Frustrating spins 1/2 on a polyhedron of 4 triangles, 3 quadrilaterals and 4 pentagons

All 13 sites have spin s = 1/2. H = Σ J Sᵢ·Sⱼ over 22 bonds:
J = 1 on 1–5, 1–6, 2–3, 2–4, 3–7, 6–7, 7–8, 7–13, 8–10, 9–10, 11–12, 11–13
J = x on 1–2, 3–4, 4–5, 4–9, 5–6, 5–12, 8–9, 9–12, 10–11, 12–13
As x rises from 0, bound the first point x* at which the ground state's total spin changes.

Bounds are rounded outwards (lower ones down, upper ones up), and the intercepts and slopes of the states' lines are rounded up. Percentages come from the printed bounds.

Write H = A + xB. For x ≤ 0, Lieb–Mattis applies to the sublattices {1,2,7,10,11} and {3,4,5,6,8,9,12,13}, of spins 5×1/2 = 5/2 and 8×1/2 = 4, so S = 3/2. Let E be the lowest energy with S = 3/2, and F that of the other 6 sectors. Certified diagonalization (0.2 s) gives, at x = 0:
S | multiplets | energy ≥ | slope ⟨B⟩ ≤
1/2 | 429 | −4.964 | 0.227
3/2 | 572 | −5.250 | 1.395
5/2 | 429 | −4.091 | 1.871
7/2 | 208 | −2.688 | 2.209
9/2 | 65 | −1.208 | 2.366
The 2 sectors left out have energy ≥ 0.334.

Split B into solvable pieces, with S(…) summing spins:
  0.5 S₄·S(3,5,9) ≥ −0.5×(1/2)×(3/2 + 1) = −0.625; likewise S₅·S(4,6,12), S₉·S(4,8,12) and S₁₂·S(5,9,13)
  S₁·S₂ ≥ −(1/2)×(1/2 + 1) = −0.75; likewise S₁₀·S₁₁
  0.5 S₃·S₄ ≥ −0.5×(1/2)×(1/2 + 1) = −0.375; likewise S₅·S₆, S₈·S₉ and S₁₂·S₁₃
Pairs in several pieces get their full J: 2×0.5 = 1 on 3–4, 4–5, 4–9 (and pairs equivalent by symmetry). So B ≥ −4×0.625 − 2×0.75 − 4×0.375 = −5.5. By Weyl, F ≥ −4.964 − 5.5x while E's state at x = 0 gives E ≤ −5.249 + 1.395x, so x* ≥ 0.285/6.895 ≥ 0.0413.

E and F are concave, so they lie above their chords and below their states' lines ⟨A⟩ + x⟨B⟩. The spin holds while one of E's lines is under F's chords, and has changed once one of F's lines is under E's chords. A coarse scan first finds the spin changed at x = 0.5, so start there.
x = 0.5: E ≥ −4.982 with line −4.633 − 0.695x, and F ≥ −5.153 (S = 1/2) with line −4.639 − 1.025x.
  −5.249 + 1.395x minus F's chord is −0.285 at 0 and 0.6015 at 0.5, so x* ≥ 0.5×0.285/0.8865 ≥ 0.16.
  −4.639 − 1.025x minus E's chord is 0.611 at 0 and −0.1695 at 0.5, so x* ≤ 0.5×0.611/0.7805 ≤ 0.40.
x = 0.3: E ≥ −4.959 with line −5.083 + 0.417x, and F ≥ −5.002 (S = 1/2) with line −4.853 − 0.491x.
  −5.083 + 0.417x minus F's chord is −0.119 at 0 and 0.0441 at 0.3, so x* ≥ 0.3×0.119/0.1631 ≥ 0.218.
  −4.853 − 0.491x minus E's chord is 0.397 at 0 and −0.0413 at 0.3, so x* ≤ 0.3×0.397/0.4383 ≤ 0.272.
x = 0.25: E ≥ −4.986 with line −5.144 + 0.638x, and F ≥ −4.98 (S = 1/2) with line −4.888 − 0.365x.
  [0, 0.25] is safe: at worst, at 0.25, −4.984 < −4.980.
  −5.144 + 0.638x minus F's chord is −0.0045 at 0.25 and 0.0494 at 0.3, so x* ≥ 0.25 + 0.05×0.0045/0.0539 ≥ 0.2541.
  −4.888 − 0.365x minus E's chord is 0.00675 at 0.25 and −0.0385 at 0.3, so x* ≤ 0.25 + 0.05×0.00675/0.04525 ≤ 0.2575.
x = 0.26: E ≥ −4.9789 with line −5.1336 + 0.5951x, and F ≥ −4.9836 (S = 1/2) with line −4.8818 − 0.3908x.
  −5.1336 + 0.5951x minus F's chord is −0.004825 at 0.25 and 0.004726 at 0.26, so x* ≥ 0.25 + 0.01×0.004825/0.009551 ≥ 0.2550.
  −4.8818 − 0.3908x minus E's chord is 0.0065 at 0.25 and −0.004508 at 0.26, so x* ≤ 0.25 + 0.01×0.0065/0.011008 ≤ 0.2560.
x = 0.2555: E ≥ −4.9817 with line −5.1385 + 0.6142x, and F ≥ −4.9818 (S = 1/2) with line −4.8847 − 0.3796x.
  −5.1385 + 0.6142x minus F's chord is −0.00495 at 0.25 and 0.0002281 at 0.2555, so x* ≥ 0.25 + 0.0055×0.00495/0.0051781 ≥ 0.2552.
  −4.8847 − 0.3796x minus E's chord is 0.0000122 at 0.2555 and −0.004496 at 0.26, so x* ≤ 0.2555 + 0.0045×0.0000122/0.0045082 ≤ 0.2556.

So 0.2552 ≤ x* ≤ 0.2556. The width is 0.16% of the lower end, and Weyl's bound reached 16% of that end. To first order in x, S = 1/2 would cross at (−4.964 + 5.25)/(1.395 − 0.227) ≈ 0.245. Classical spins start to cant near 0.0618. Further diagonalization finds a ground state with S = 1/2 at x = 0.257, 0.5, 1, 1.5, 2, 3, 5 and 10.